One electron on the bare nuclei of C₂H₃FO (SMILES FC1CO1)

The 7 nuclei of C₂H₃FO are fixed by this idealized Z-matrix, in bohr and degrees:
F1
C2 F1 2.6
C3 C2 2.8 F1 118
O4 C3 2.7 C2 58 F1 −105
H5 C2 2.05 F1 112 C3 150
H6 C3 2.05 C2 118 O4 −105
H7 C3 2.05 C2 118 O4 105
One nonrelativistic electron in ℝ³ has H = −½Δ − Σ Zᵢ/rᵢ in atomic units. We enclose the deepest levels of this ion, C₂H₃FO³¹⁺.

Bounds are rounded outwards (lower ones down, upper ones up). Percentages come from the printed numbers.

Near a nucleus Z, the other 6 attract by Φ + U₁ + U₂ + …, where the multipole Uₗ has the angular mean square (Mₗrˡ)²/(2l+1), so M₁ is the field. Its 1s level should be near e = −Z²/2 − Φ. Distances are shown rounded, but all sums use them unrounded.
F1: Φ = 6/2.6 + 6/4.63 + 8/4.47 + 1/3.87 + 1/6.37 + 1/5.01 ≈ 6.010, so e ≈ −46.510. The fields, 0.89 from C2, 0.40 from O4, 0.28 from C3, 0.067 from H5 and 2 more, combine to M₁ = 1.59; M₂ = 0.450 and M₃ = 0.142.
C2: Φ = 9/2.6 + 6/2.8 + 8/2.67 + 1/2.05 + 2×1/4.18 ≈ 9.570, so e ≈ −27.570. The fields, 1.3 from F1, 1.1 from O4, 0.77 from C3, 0.24 from H5 and 2 more, combine to M₁ = 1.31; M₂ = 0.561 and M₃ = 0.361.
C3: Φ = 9/4.63 + 6/2.8 + 8/2.7 + 1/4.26 + 2×1/2.05 ≈ 8.260, so e ≈ −26.260. The fields, 1.1 from O4, 0.77 from C2, 0.42 from F1, 0.24 from H6 and 2 more, combine to M₁ = 1.73; M₂ = 0.448 and M₃ = 0.230.
O4: Φ = 9/4.47 + 6/2.67 + 6/2.7 + 1/4.10 + 2×1/4.05 ≈ 7.225, so e ≈ −39.225. The fields, 0.84 from C2, 0.82 from C3, 0.45 from F1, 0.061 from H6 and 2 more, combine to M₁ = 1.86; M₂ = 0.430 and M₃ = 0.123.

Cutting space into disjoint balls and their exterior, with Neumann conditions, lowers every level. For a nucleus alone in a ball of radius d, the slopes of hydrogen's regular s and p solutions at Zd give floors, in units of Z²: F (d = 1.2) has its first two levels above −0.501×81 and −0.136×81; O (d = 1) has its first two levels above −0.501×64 and −0.159×64; C (d = 0.9) has its first two levels above −0.504×36 and −0.183×36; H (d = 0.6) has no level under −2.557. In C2's ball the others attract by at most Σ Z/(distance − 0.9) ≈ 9/1.7 + 6/1.9 + 8/1.77 + 1/1.15 + 2×1/3.28, which rounds up to 14.5. The exterior's potential is harmonic, so it is lowest on some ball's surface. For each ball, here are that attraction, the floors under its first two levels, and the floor under the potential on its surface.
ball | others | first | second | surface
F1 | 9.4 | −50.0 | −20.5 | −16.9
C2 | 14.5 | −32.7 | −21.1 | −21.2
C3 | 12.1 | −30.3 | −18.7 | −18.8
O4 | 10.8 | −42.9 | −21.0 | −18.8
H5 (the worst H) | 11.3 | −13.9 | – | −13.0
So at most 4 levels lie under ρ = −21.2, set by C2's surface, and the ground energy is at least −50, against −512 for the united atom.

With that count, Temple's lower bound lies about σ²/(−21.2 − e) under the energy of a trial function with variance σ². A plain 1s has σ² ≈ M₁²/Z² + 9M₂²/2Z⁴ + 45M₃²/Z⁶. The factor 1 + Σ Uₗ(1/(lZ²) + r/((l+1)Z)), over l ≤ L, cancels those multipoles and gains about 9M₁²/4Z⁴ + 15M₂²/2Z⁶ + 525M₃²/8Z⁸.
F1: σ² ≈ 1.59²/81 + 0.450²/1458 + 0.142²/11810 ≈ 0.031, and with every remainder bounded it is at most 0.032, costing 0.032/25.3 = 0.0013. Polarizing gains 0.00087 + 2.9×10⁻⁶ + 3.1×10⁻⁸, and leaves σ² ≤ 0.00019, 8.3×10⁻⁶, 5.9×10⁻⁶ for L = 1, 2, 3.
C2: σ² ≈ 1.31²/36 + 0.561²/288 + 0.361²/1037 ≈ 0.049, and with every remainder bounded it is at most 0.050, costing 0.050/6.37 = 0.0078. Polarizing gains 0.0030 + 5.1×10⁻⁵ + 5.1×10⁻⁶, and leaves σ² ≤ 0.0014, 0.00027, 9.8×10⁻⁵ for L = 1, 2, 3.
C3: σ² ≈ 1.73²/36 + 0.448²/288 + 0.230²/1037 ≈ 0.084, and with every remainder bounded it is at most 0.084, costing 0.084/5.06 = 0.017. Polarizing gains 0.0052 + 3.2×10⁻⁵ + 2.1×10⁻⁶, and leaves σ² ≤ 0.0016, 0.00033, 0.00026 for L = 1, 2, 3.
O4: σ² ≈ 1.86²/64 + 0.430²/910 + 0.123²/5825 ≈ 0.054, and with every remainder bounded it is at most 0.055, costing 0.055/18.0 = 0.0031. Polarizing gains 0.0019 + 5.3×10⁻⁶ + 5.9×10⁻⁸, and leaves σ² ≤ 0.00033, 3.2×10⁻⁵, 2.8×10⁻⁵ for L = 1, 2, 3.

Lehmann's method treats the 4 functions together: if (H−λ)(H−ρ) is negative on the span of m of them, m levels lie between λ and ρ. Terms between sites are bounded by Cauchy–Schwarz. This and Ritz's upper bounds take 0.4 s of interval arithmetic. The table has each level's enclosure without polarization, its widths before rounding as L grows, and the best enclosure.
level | near | L=0 | widths at L=1, 2, 3 | best | width/Φ
1 | F1 | [−46.5117, −46.5104] | 7×10⁻⁶, 3×10⁻⁷, 2×10⁻⁷ | [−46.5113044, −46.5113041] | 5×10⁻⁶%
2 | O4 | [−39.2277, −39.2246] | 2×10⁻⁵, 2×10⁻⁶, 1×10⁻⁶ | [−39.226519, −39.226516] | 4×10⁻⁵%
3 | C2 | [−27.5776, −27.5698] | 0.0002, 4×10⁻⁵, 1×10⁻⁵ | [−27.57290, −27.57288] | 0.0002%
4 | C3 | [−26.277, −26.259] | 0.0003, 6×10⁻⁵, 5×10⁻⁵ | [−26.26528, −26.26522] | 0.0007%

The C levels spread over at least 1.30, from C2 up to C3. To more digits C3's e is in [−26.2599825, −26.2599824], so level 4 lies between 0.00523 and 0.00530 below it. The balls' −50 was 7.5% too low.